Delsarte–Yudin bounds for 35 pure states on ℂP² with the Coulomb repulsion 1/r

N = 35 pure states of a system with 3 levels act as classical particles. Unit vectors x and y have the distance r = √(1 − |⟨x,y⟩|²). The energy E sums 1/r over all 595 pairs, and E₀ is its minimum.

Bounds are rounded outwards (lower ones down, upper ones up). Gaps come from the printed bounds.

With t = |⟨x,y⟩|², a pair has f(t) = 1/(1 − t)^(1/2). The zonal polynomials of ℂP² are P₁ = (3t − 1)/2, P₂ = (10t² − 8t + 1)/3, P₃ = (35t³ − 45t² + 15t − 1)/4, P₄ = (126t⁴ − 224t³ + 126t² − 24t + 1)/5, … By the addition theorem, each structure factor S_k = 1 + (2/35) Σ_pairs P_k(t) is a sum of squares. For h = Σ c_k P_k,
E = 612.5 c₀ − 17.5 h(1) + Σ_pairs (f − h) + 17.5 Σ_(k≥1) c_k S_k,
so E₀ ≥ 612.5 c₀ − 17.5 h(1) if h ≤ f and c₁, c₂, … ≥ 0.

Where should h touch f? The uniform moments are ⟨t^j⟩ = 1/3, 1/6, 1/10, 1/15, … If S₁ to S_m vanished, a particle's 34 partners would have Σ t^j = 35⟨t^j⟩ − 1 = 32/3, 29/6, 5/2, 4/3, … up to j = m. Rule m, the Gauss or Radau quadrature for these sums, puts w partners at each root t of a polynomial. As f's derivatives are nonnegative, its Hermite interpolant there is an h ≤ f. Each has c_k ≥ 0, and proves E₀ ≥ 17.5 Σ w f. The last column is the rule's own 1 + Σ w P_(m+1)(t), which no real configuration can make negative. All entries are calculated from the unrounded t and w.
m | polynomial | t (w) | f(t) | lower bound | S_(m+1)
1 | 51t − 16 | 0.314 (34) | 1.207 | 718.2 | −5.0
2 | t(64t − 29) | 0 (10.46), 0.453 (23.54) | 1.000, 1.352 | 740.10 | −2.7
3 | 260t² − 172t + 17 | 0.121 (18.38), 0.541 (15.62) | 1.067, 1.475 | 746.349 | 0.11
At m = 4 the rule needs w = −1.2 at t = 0. Rule 3 has S₅ = 3.4, S₆ = 0.20, S₇ = 0.064, S₈ = 1.6, S₉ = 0.97, and nothing negative up to k = 16, so by duality those degrees add nothing.

For an explicit h of degree 3, round the nodes to 0.1, 0.1, 0.55, 0.55 (doubled where h is tangent). Calculated unrounded and shown to 6 decimals, f's divided differences are
order 0: 1.054093, 1.054093, 1.490712, 1.490712
order 1: 0.585607, 0.970265, 1.656347
order 2: 0.854797, 1.524625
order 3: 1.488508
h = 1.054093 + 0.585607(t − 0.1) + 0.854797(t − 0.1)² + 1.488508(t − 0.1)²(t − 0.55)
= 0.995893 + 0.593269t − 0.261584t² + 1.488508t³
= 1.298903 + 0.851404 P₁ + 0.495663 P₂ + 0.170115 P₃.
Here f − h = (t − 0.1)²(t − 0.55)² f⁽⁴⁾(ξ)/24 ≥ 0, h(1) = 2.816085 and E₀ ≥ 746.29.

The best of 1000 numerical descents has, numerically, 12 kinds of site, with t from 0.03 to 0.615. Its verified energy gives 746.349 ≤ E₀ ≤ 746.794. Random positions average 793.33, so the correlation energy (the amount that the upper bound saves) is 46.54. Relative to the correlation energy, the gap is 61% at degree 1, 14% at 2 and 0.96% at 3.

Of the remaining gap of 0.445, Σ (f − h) supplies 82.6% (all shares are uncertified, and from unrounded values). Here the trial's pairs are assigned to the relaxed optimum's nearest shell in t:
r | partners, relaxed | partners, trial | share of gap
0.678 | 15.6 | 15.77 | 58.5%
0.938 | 18.4 | 18.23 | 24.1%
The S_k supply 17.4%. Forbidding P_k at degree 3 adds the last column to the relative gap. A 0 means zero within the solvers' tolerance.
k | c_k | relaxed S_k | trial S_k | share of gap | loss
1 | 0.850 | 0 | 0.00013 | 0.4% | 275%
2 | 0.489 | 0 | 0.0033 | 6.3% | 60%
3 | 0.171 | 0 | 0.016 | 10.7% | 13%

No slack term can exceed the gap, so a ground state has every r ≥ 0.36 (by interval bounds on the last f − h; the trial's least is 0.621) and S₁ ≤ 0.445/(17.5c₁) ≤ 0.030.